Gap of a frustration-free condensate with 3 modes

N bosons with annihilators a, b, c have the Hamiltonian H/N, where H = B₁†B₁ + B₂†B₂ + B₃†B₃ + B₄†B₄ + B₅†B₅ and
B₁ = a² − ac
B₂ = ab − ac
B₃ = ab − b²
B₄ = ab − c²
B₅ = ac − b²
Bound the least nonzero level Δ as N → ∞.

All bounds are rounded outwards (lower ones down, upper ones up). The percentage width comes from the printed bounds.

H is a sum of positive terms hᵢⱼ, one for each pair of particles. On monomials in the creation operators it acts by differentiation, and is an integer matrix. Two particles: H = [[2,0,−1,0,0], [0,3,−1,−2,−2], [−2,−1,3,−2,0], [0,−1,−1,4,0], [0,−1,0,0,2]] on a²,ab,ac,b²,c²; and H = 0 on any other pair. So a pair term has norm at most 5.415.

Upper bounds. A condensate φ on which every B vanishes has zero energy. Move one boson to an eigenvector of the weighted sum of ∇B∇Bᵀ/|φ|². That state is an eigenstate of H/N up to an error of order 1/√N, so each nonzero eigenvalue x is at least Δ. For example, by amplitudes a:b:c,
1:1:1 has [[4,−2,−2], [−2,7,−5], [−2,−5,7]]/3, x(x − 2)(x − 4) = 0, so Δ ≤ 2.

Lower bounds. H² sums products of pair terms that coincide (≥ 0), share one particle (T) or are disjoint (R ≥ 0). If T + tR ≥ κH for n particles and some fixed t, averaging over the n-subsets of N particles gives T + tR(n − 3)/(N − 3) ≥ κH(N − 2)/(n − 2). For large N the left side is at most H², so Δ ≥ κ/(n − 2). For n = 3, κ is the least generalized eigenvalue away from the zero mode. On the class of connected states on which H acts:
a³,a²b,a²c,ab²,abc,ac²,b³,b²c,bc²,c³: H = [[6,0,−2,0,0,0,0,0,0,0], [0,8,−2,−2,−1,−2,0,0,0,0], [−6,−2,8,−2,0,−2,0,0,0,0], [0,−2,−2,10,−1,0,−6,0,−2,0], [0,−2,0,−2,6,−2,−6,−2,0,−6], [0,−2,−2,0,−1,8,0,−2,0,0], [0,0,0,−2,−1,0,12,0,0,0], [0,0,0,0,−1,−2,0,4,0,0], [0,0,0,−2,0,0,0,0,2,0], [0,0,0,0,−1,0,0,0,0,6]], T = [[30,2,−18,2,0,4,0,0,0,0], [6,44,−16,−20,−5,−16,12,6,4,6], [−54,−16,54,−20,5,−20,12,2,4,0], [6,−20,−20,78,−4,8,−90,2,−14,6], [0,−10,10,−8,28,−12,−60,−4,2,−42], [12,−16,−20,8,−6,44,6,−10,0,0], [0,4,4,−30,−10,2,102,2,2,6], [0,6,2,2,−2,−10,6,2,0,0], [0,4,4,−14,1,0,6,0,2,0], [0,2,0,2,−7,0,6,0,0,24]], κ = −1.169
That proves nothing.

Lower bounds on Δ as n grows. Knabe's version uses only the n-particle gap ε and the pair term's norm, and the other columns are κ/(n − 2):
n | largest matrix | gap ε of H ≥ | Knabe (ε − 5.415)/(n − 2) | t = 0 | t = 1 | t = 100 | seconds
3 | 10 | 1.685 | none | fails (≈ −1.2) | fails (≈ −1.2) | fails (≈ −1.2) | 0.01
4 | 15 | 4.619 | none | fails (≈ −0.27) | 0.710 | 1.70 | 0.02
5 | 21 | 6.945 | 0.51 | 0.408 | 1.13 | 1.977 | 0.03
7 | 36 | 11 | 1.117 | 1.06 | 1.46 | 1.989 | 0.03
10 | 66 | 17.04 | 93/64 | 1.30 | 1.65 | 1.9939 | 0.04
15 | 136 | 27.07 | 1.66 | 1.47 | 1.78 | 1.9964 | 0.09
25 | 351 | 47.09 | 1.81 | 1.59 | 1.87 | 1.9980 | 0.7

So 1.9980 ≤ Δ ≤ 2, a width of 0.10% of the upper bound. A worst state (uncertified) at n = 25, t = 100 has mean composition 35:32:33%, against 33:33:33% (100% in all before rounding) for the best condensate above.